Two unequal rooms joined by two doors

The hard box 0 < x < 13, 0 < y < 9 has a thin hard wall at x = 7, open for 0 < y < 2 and 3 < y < 7. Bound the lowest levels of the continuum −∇².

Bounds, including those on the lowest level's shift, are rounded outwards (lower ones down, upper ones up). Gaps, percentages and the shift come from the printed numbers.

Without the wall, the first levels are 250π²/13689 = 0.1802 and 493π²/13689 = 0.3554. With the doors shut, the first is 130π²/3969 = 0.323267. At energy E, the mode sin qy with q = mπ/9 has κ = √(q² − E), and with unit value at the wall and zero at both ends, its slope drops there by D = κ(coth 7κ + coth 6κ).

Weinstein's method lowers the levels by relaxing ψ = 0 on the wall to the single condition ∫gψ dy = 0. Take g = 3 on (2, 2.25), 2 on (2.25, 2.75), 6 on (2.75, 3), 6 on (7, 7.25) and 1 on (7.25, 9), so that G = ∫g sin qy dy = [3 cos(2q) − cos(9q/4) + 4 cos(11q/4) − 6 cos(3q) + 6 cos(7q) − 5 cos(29q/4) − cos(9q)]/q. At E = 0.255:

m | κ | D | G | G²/D ≤
1 | 0.3649i | −0.8079 | 3.9672 | −19.48
2 | 0.48207 | 0.9682 | 0.694 | 0.50
3 | 0.9174 | 1.835 | 3.867 | 8.15
4 | 1.3017 | 2.603 | −3.360 | 4.34
5 | 1.6707 | 3.341 | −1.780 | 0.95
6 | 2.0326 | 4.065 | −1.7694 | 0.78
7 | 2.3907 | 4.781 | −0.702 | 0.11
8 | 2.7465 | 5.493 | 2.765 | 1.40
9 | 3.1007 | 6.201 | 1.273 | 0.27
10 | 3.454 | 6.908 | 0.009 | 0.01

The later terms add at most 2.90, for a total of at most −0.07. A negative total means that the constraint removes the one level below E, so λ₁ ≥ 0.255. From above, let ψ solve −∇²ψ = Eψ in each room. Across the doors it is piecewise linear, with 0 at the ends and 1 at 1, 1 at 1.5, 4 at 3.5, 6 at 5 and 4 at 6.5. Its transform is F = [sin(q) + 2 sin(3q/2) − 2 sin(2q) − 8 sin(3q) + 20/3 sin(7q/2) + 8/3 sin(5q) + 20/3 sin(13q/2) − 8 sin(7q)]/q². At E = 0.263:

m | κ | D | F | F²D ≤
1 | 0.375703i | −0.9750 | 16.280 | −258.4
2 | 0.4737 | 0.9519 | −3.768 | 13.6
3 | 0.9130 | 1.826 | −7.390 | 99.8
4 | 1.2987 | 2.597 | 4.681 | 57.0
5 | 1.6683 | 3.337 | 2.175 | 15.8
6 | 2.0306 | 4.061 | 1.119 | 5.1
7 | 2.389 | 4.778 | 0.938 | 4.3
8 | 2.745 | 5.490 | −2.066 | 23.5
9 | 3.0995 | 6.199 | −0.203 | 0.3
10 | 3.453 | 6.906 | −0.039 | 0.1

The later terms add at most 38.1, for a total of at most −0.8. This has the sign of ∫|∇ψ|² − Eψ², so λ₁ ≤ 0.263. With several functions of each kind the sums become matrices, whose negative eigenvalues count the levels. The first row below starts afresh, with a constant g on each piece of wall and a single hat function in each door, and later rows subdivide these, most finely near the wall's tips.

functions g, ψ | λ₁ | λ₂ | λ₃ | λ₄ | λ₁'s gap/shift | time
2, 2 | 0.247 to 0.277 | 0.3609 to 0.3663 | 0.646 to 0.679 | 0.713 to 0.739 | 46% | 0.1 s
8, 8 | 0.2560 to 0.2609 | 0.3623 to 0.3631 | 0.6592 to 0.6637 | 0.7216 to 0.7258 | 7.5% | 0.2 s
15, 17 | 0.2575 to 0.2587 | 0.3625 to 0.3628 | 0.6604 to 0.6614 | 0.7228 to 0.7239 | 1.8% | 0.3 s
32, 34 | 0.25799 to 0.25811 | 0.3626 to 0.3627 | 0.6607 to 0.6610 | 0.7231 to 0.7233 | 0.18% | 0.5 s

The shift of λ₁ from the shut room is 0.06515 to 0.06528, and the table divides by the first. That is 46% of what removing the wall would give, with 67% of it open.